H in a harmonic well and in an electric field of 0.015, m = 2: a lower bound from the local energy, built term by term

An electron moves at distance r from a nucleus of charge 1 fixed at the origin. A harmonic trap centred on the origin has frequency 0.03 along z and 0 across. An electric field of 0.015 is parallel to z. E is the lowest level with angular momentum 2 about the z axis. In atomic units
  H = −∇²/2 + V, with V = −1/r + 3z/200 + 9z²/20000.
A large variational calculation gives E ≈ −0.1402549 (computed). The task is to prove a lower bound without a basis set.

The configurations are |z| ≤ r. The lowest state is unique and has no nodes beyond those that its symmetry forces, so it is χ times a function of r and z, where χ = (x + iy)². As ∇²χ = 0, ∇²(χf) = χΔf, where Δf = ∇²f + 2∇χ·∇f/χ. Then
  |∇r|² = 1, |∇z|² = 1, ∇r·∇z = z/r, Δr = 6/r, Δz = 0.

The local energy of φ = χ exp(−S) is
  W = Hφ/φ = V + ΔS/2 − |∇S|²/2.
For any state ψ of this form, integration by parts gives ⟨ψ|H − W|ψ⟩ = ∫|∇ψ − ψ∇φ/φ|²/2 ≥ 0, so E ≥ inf W (Barta's inequality). Here S must be finite inside the region. It may have cusps, but no kink across a surface, which would add a delta function to W. W is concave in the coefficients of S, so optimizing them is a convex problem with one constraint for each configuration, and only a few constraints are active. Adding a multiple of f to S changes W at the rate Δf/2 − ∇S·∇f. It can raise the best bound by at most its coefficient times the sum of these rates, weighted by the active constraints' Lagrange multipliers. Limits are for ε → 0⁺. Where W diverges, the constraint is that its leading coefficient is not negative, and the rates are those of that coefficient. The rates use the printed coefficients. Multipliers and optimized values are only computed. The multipliers add up to 1, apart from those where W diverges, and negligible ones are left out. “Proved” means that W ≥ the bound, with its denominators cleared, was verified rigorously for all configurations by Bernstein subdivision. Proved bounds are rounded down, and the gaps and their percentages come from the bounds and E as printed.

Start with S = αr + βz, for which
  W = (3α − 1)/r − α²/2 − β²/2 − αβz/r + 3z/200 + 9z²/20000.
With β = 0 and α = 0.334, E ≥ −0.181 is proved, which leaves a gap of 0.041 to the computed E.
At the optimum, the active constraints are:
  (1) r = 1/ε + 17, z = −17 (far away, at 90° to +z): W → −0.5α² − 0.5β² − 0.12495, multiplier 1
  (2) r = ε, z = 0 (at the origin, at 90° to +z): εW → 3α − 1, multiplier 0.11
Constraint (1) lies on r = 1/ε + ℓ, z = −ℓ for some ℓ, where
  W → −α²/2 − β²/2 − 3ℓ/200 + 9ℓ²/20000.

Each new term comes from a scan of simple ones, with constants sized from the variational wave function. Every candidate in turn is added, with all the coefficients roughly optimized, and one is picked by how much of the gap it closes, with a penalty for a long Δf. The other candidates shown are sampled afterwards, favouring those that gain, but leaving out any that beat it or nearly tie. Pairs of the candidates shown are tried too, though some may be skipped. A pair is kept only if it looks clearly better than those tried that include the term picked and have no tiny coefficient. The search also tries dropping a term that it added earlier, or changing any constant in it. These tries are reported only when they are adopted.

Round 1. About 45 candidates are tried for a term γf, including these:
  f = z²/r, Δf = 2/r − 8z²/r³.
  f = z³/(100 + r)³, Δf = 6z/(100 + r)³ − 36z³/(r(100 + r)⁴) + 12z³/(100 + r)⁵.
  f = ln(1000 + z²), Δf = 2/(1000 + z²) − 4z²/(1000 + z²)².
  f = ln(10 + r + z), Δf = 6/(r(10 + r + z)) − 2/(10 + r + z)² − 2z/(r(10 + r + z)²).
  f = ln(10 + r), Δf = 6/(r(10 + r)) − 1/(10 + r)².
  f = z², Δf = 2.
With all the coefficients optimized again:
  f | rates at (1), (2) | weighted sum | best γ | bound
  z²/r | 0, 1 | 0.11 | no gain (meaning under about 1% of what is left to gain)
  z³/(100 + r)³ | 0, 0 | 0 | no gain
  ln(1000 + z²) | 0.00043, 0 | 0.00043 | 10 | −0.176
  ln(10 + r + z) | 0, 0.3 | 0.033 | 2.3 | −0.157
  ln(10 + r) | 0, 0.3 | 0.033 | 1.7 | −0.153
  z² | 1, 0 | 1 | 0.0070 | −0.174
Keep ln(10 + r), so that S = αr + βz + γ ln(10 + r).
With γ = 2, β = 0.13 and α = 0.15, E ≥ −0.1536 is proved, which leaves a gap of 0.013.
At the optimum, the active constraints are:
  (1) r = 24.9, z = −15.5 (at 128° to +z): multiplier 1
  (2) r = ε, z = 0 (at the origin, at 90° to +z): εW → 3α + 0.3γ − 1, multiplier 0.0019

Round 2. About 40 candidates are tried for a term δf, including these:
  f = z²/r.
  f = z³/(100 + r)³.
  f = rz, Δf = 8z/r. It makes ε²W → −δ²/2 at r = 1/ε, z = 0, so δ = 0.
  f = ln(100 + z²), Δf = 2/(100 + z²) − 4z²/(100 + z²)².
  f = r² − z², Δf = 12. It makes ε²W → −2δ² at r = 1/ε, z = 0, so δ = 0.
  f = z³/(100 + r), Δf = 6z/(100 + r) − 12z³/(r(100 + r)²) + 2z³/(100 + r)³.
With all the coefficients optimized again:
  f | rates at (1), (2) | weighted sum | best δ | bound
  z²/r | 0.028, 1 | 0.030 | 0.016 | −0.1532
  z³/(100 + r)³ | −0.000020, 0 | −0.00002 | −180 | −0.1510
  ln(100 + z²) | −0.0011, 0 | −0.0011 | −4.4 | −0.1488
  z³/(100 + r) | −0.35, 0 | −0.35 | −0.015 | −0.1496
Keep ln(100 + z²), so that S = αr + βz + γ ln(10 + r) + δ ln(100 + z²).
With δ = −4.3, γ = 3, β = −0.26 and α = 0.13, E ≥ −0.149 is proved, which leaves a gap of 0.0087.
At the optimum, the active constraints are:
  (1) r = 25.3, z = −14.9 (at 126° to +z): multiplier 0.95
  (2) r = 4.6, z = −1.5 (at 109° to +z): multiplier 0.05

Round 3. About 35 candidates are tried for a term ηf, including these:
  f = z³/r, Δf = 6z/r − 10z³/r³.
  f = z²/(100 + r), Δf = 2/(100 + r) − 10z²/(r(100 + r)²) + 2z²/(100 + r)³.
  f = rz. It makes ε²W → −η²/2 at r = 1/ε, z = 0, so η = 0.
  f = r², Δf = 14. It makes ε²W → −2η² at r = 1/ε, z = 0, so η = 0.
  f = ln(1000 + r² − z²), Δf = 12/(1000 + r² − z²) − 4r²/(1000 + r² − z²)² + 4z²/(1000 + r² − z²)².
  f = z².
One more from the sample is left out, because its weighted sum of rates is unreliable.
With all the coefficients optimized again:
  f | rates at (1), (2) | weighted sum | best η | bound
  z³/r | −1.7, −0.51 | −1.6 | −0.00080 | −0.1478
  z²/(100 + r) | 0.0099, 0.0024 | 0.0095 | 0.27 | −0.1464
  ln(1000 + r² − z²) | −0.0012, 0.0031 | −0.00099 | −1.2 | −0.1478
  z² | 1.3, 0.27 | 1.2 | 0.0080 | −0.1440
Keep z², so that S = αr + βz + γ ln(10 + r) + δ ln(100 + z²) + ηz².
With η = 0.008, δ = −2, γ = 2, β = 0.199 and α = 0.15, E ≥ −0.1443 is proved, which leaves a gap of 0.0040.
At the optimum, the active constraints are:
  (1) r = 30.6, z = −12.1 (at 113° to +z): multiplier 0.547
  (2) r = 19, z = −19 (along −z): multiplier 0.45
  (3) r = 1, z = 1 (along +z): multiplier 0.003
Constraint (2) lies on r = ℓ, z = −ℓ for some ℓ, where
  W = (3α − 1)/ℓ + η − 3ℓ/200 + 9ℓ²/20000 + 3γ/(ℓ(10 + ℓ)) − γ/(2(10 + ℓ)²) + δ/(100 + ℓ²) − 2δℓ²/(100 + ℓ²)² − (α − β + 2ηℓ + γ/(10 + ℓ) + 2δℓ/(100 + ℓ²))²/2.

Round 4. About 35 candidates are tried for a term ζf, including these:
  f = z²/(2000 + r²), Δf = 2/(2000 + r²) − 22z²/(2000 + r²)² + 8r²z²/(2000 + r²)³.
  f = ln(50 + r − z), Δf = 6/(r(50 + r − z)) − 2/(50 + r − z)² + 2z/(r(50 + r − z)²).
  f = z³/r.
  f = z²/r.
  f = z/(2000 + r²), Δf = 8r²z/(2000 + r²)³ − 18z/(2000 + r²)².
  f = z²/(20 + r), Δf = 2/(20 + r) − 10z²/(r(20 + r)²) + 2z²/(20 + r)³.
With all the coefficients optimized again:
  f | rates at (1), (2), (3) | weighted sum | best ζ | bound
  z²/(2000 + r²) | 0.0013, −0.0024, −0.0000097 | −0.00037 | −12 | −0.1417
  ln(50 + r − z) | 0.00093, −0.0021, 0.06 | −0.00026 | −13 | −0.1425
  z³/r | −2.9, 8.0, −3.0 | 2.0 | 0.0023 | −0.1421
  z²/r | 0.13, −0.32, −3.5 | −0.083 | −0.052 | −0.1427
  z/(2000 + r²) | −0.000041, 0.000075, −0.00026 | 0.000011 | 430 | −0.1418
  z²/(20 + r) | 0.077, −0.15, −0.011 | −0.025 | −0.21 | −0.1422
Keep z²/(2000 + r²), so that S = αr + βz + γ ln(10 + r) + δ ln(100 + z²) + ηz² + ζz²/(2000 + r²).
With ζ = −11.6, η = 0.012, δ = −2.3, γ = 2.2, β = 0.144 and α = 0.124, E ≥ −0.1418 is proved, which leaves a gap of 0.0015.
At the optimum, the active constraints are:
  (1) r = 23.1, z = −13.4 (at 125° to +z): multiplier 0.863
  (2) r = 24.5, z = −24.5 (along −z): multiplier 0.13
  (3) r = 192, z = −32 (at 100° to +z): multiplier 0.004
  (4) r = 1, z = 1 (along +z): multiplier 0.003
Constraint (4) lies on r = ℓ, z = ℓ for some ℓ, where
  W = (3α − 1)/ℓ + η + 3ℓ/200 + 9ℓ²/20000 + 3γ/(ℓ(10 + ℓ)) − γ/(2(10 + ℓ)²) + δ/(100 + ℓ²) − 2δℓ²/(100 + ℓ²)² + ζ/(2000 + ℓ²) − 11ζℓ²/(2000 + ℓ²)² + 4ζℓ⁴/(2000 + ℓ²)³ − (α + β + 2ηℓ + γ/(10 + ℓ) + 2δℓ/(100 + ℓ²) + 2ζℓ/(2000 + ℓ²) − 2ζℓ³/(2000 + ℓ²)²)²/2.

Round 5. Try other constants in the term ln(10 + r), written as ln(k + r):
  k = 2: −0.14124
  k = 5: −0.14145
  k = 30: −0.14242
  k = 50: −0.14279
Keep k = 2, so that S = αr + βz + γ ln(2 + r) + δ ln(100 + z²) + ηz² + ζz²/(2000 + r²).
With ζ = −10.5, η = 0.012, δ = −2.04, γ = 0.55, β = 0.18 and α = 0.166, E ≥ −0.14126 is proved, which leaves a gap of 0.0010.
At the optimum, the active constraints are:
  (1) r = 22.3, z = −13.1 (at 126° to +z): multiplier 0.808
  (2) r = 28.2, z = −20.6 (at 137° to +z): multiplier 0.1
  (3) r = 26, z = −26 (along −z): multiplier 0.09
  (4) r = 1.7, z = 1.7 (along +z): multiplier 0.002

Round 6. About 25 candidates are tried for a term κf, including these:
  f = z³/r.
  f = r²/(100 + r), Δf = 14/(100 + r) − 10r/(100 + r)² + 2r²/(100 + r)³.
  f = ln(10 + r − z), Δf = 6/(r(10 + r − z)) − 2/(10 + r − z)² + 2z/(r(10 + r − z)²).
  f = z²/(200 + r²), Δf = 2/(200 + r²) − 22z²/(200 + r²)² + 8r²z²/(200 + r²)³.
  f = z/(200 + r²), Δf = 8r²z/(200 + r²)³ − 18z/(200 + r²)².
With all the coefficients optimized again:
  f | rates at (1), (2), (3), (4) | weighted sum | best κ | bound
  z³/r | −2.5, 4.5, 20, −3.5 | 0.22 | 0.00020 | −0.14123
  r²/(100 + r) | 0.017, −0.038, −0.078, 0.053 | 0.0030 | 0.11 | −0.14098
  ln(10 + r − z) | 0.00118, −0.00504, −0.00964, 0.176 | −0.000066 | no gain
  z²/(200 + r²) | 0.00217, −0.00364, −0.0104, −0.00328 | 0.00045 | 0.14 | −0.14120
  z/(200 + r²) | −0.000032, 0.000026, −0.000011, −0.0025 | −0.000029 | −7.0 | −0.14108
Some of their pairs, including the one that looked best, as κf + νg:
  f | g | best κ, ν | bound
  z³/r | z/(200 + r²) | 0.0013, −17 | −0.14076
  r²/(100 + r) | ln(10 + r − z) | 0.14, 0.87 | −0.14091
  z²/(200 + r²) | z/(200 + r²) | −0.59, −19 | −0.14098
  z³/r | ln(10 + r − z) | 0.00092, 1.3 | −0.14115
Keep z³/r and z/(200 + r²), so that S = αr + βz + γ ln(2 + r) + δ ln(100 + z²) + ηz² + ζz²/(2000 + r²) + κz³/r + νz/(200 + r²).
With ν = −17, κ = 0.0013, ζ = −5.8, η = 0.0136, δ = −1.7, γ = 0.54, β = 0.3037 and α = 0.188, E ≥ −0.14078 is proved, which leaves a gap of 0.00053.

In all, S = 0.188r + 0.3037z + 0.54 ln(2 + r) − 1.7 ln(100 + z²) + 0.0136z² − 5.8z²/(2000 + r²) + 0.0013z³/r − 17z/(200 + r²)
gives E ≥ −0.14078. The gap is 1.3% of the first one. Optimized, all the terms give −0.14076, and leaving out one that was added earlier would give:
  without ln(2 + r): −0.167
  without ln(100 + z²): −0.1444
  without z²: −0.1454
  without z²/(2000 + r²): −0.14114
  without z³/r: −0.14108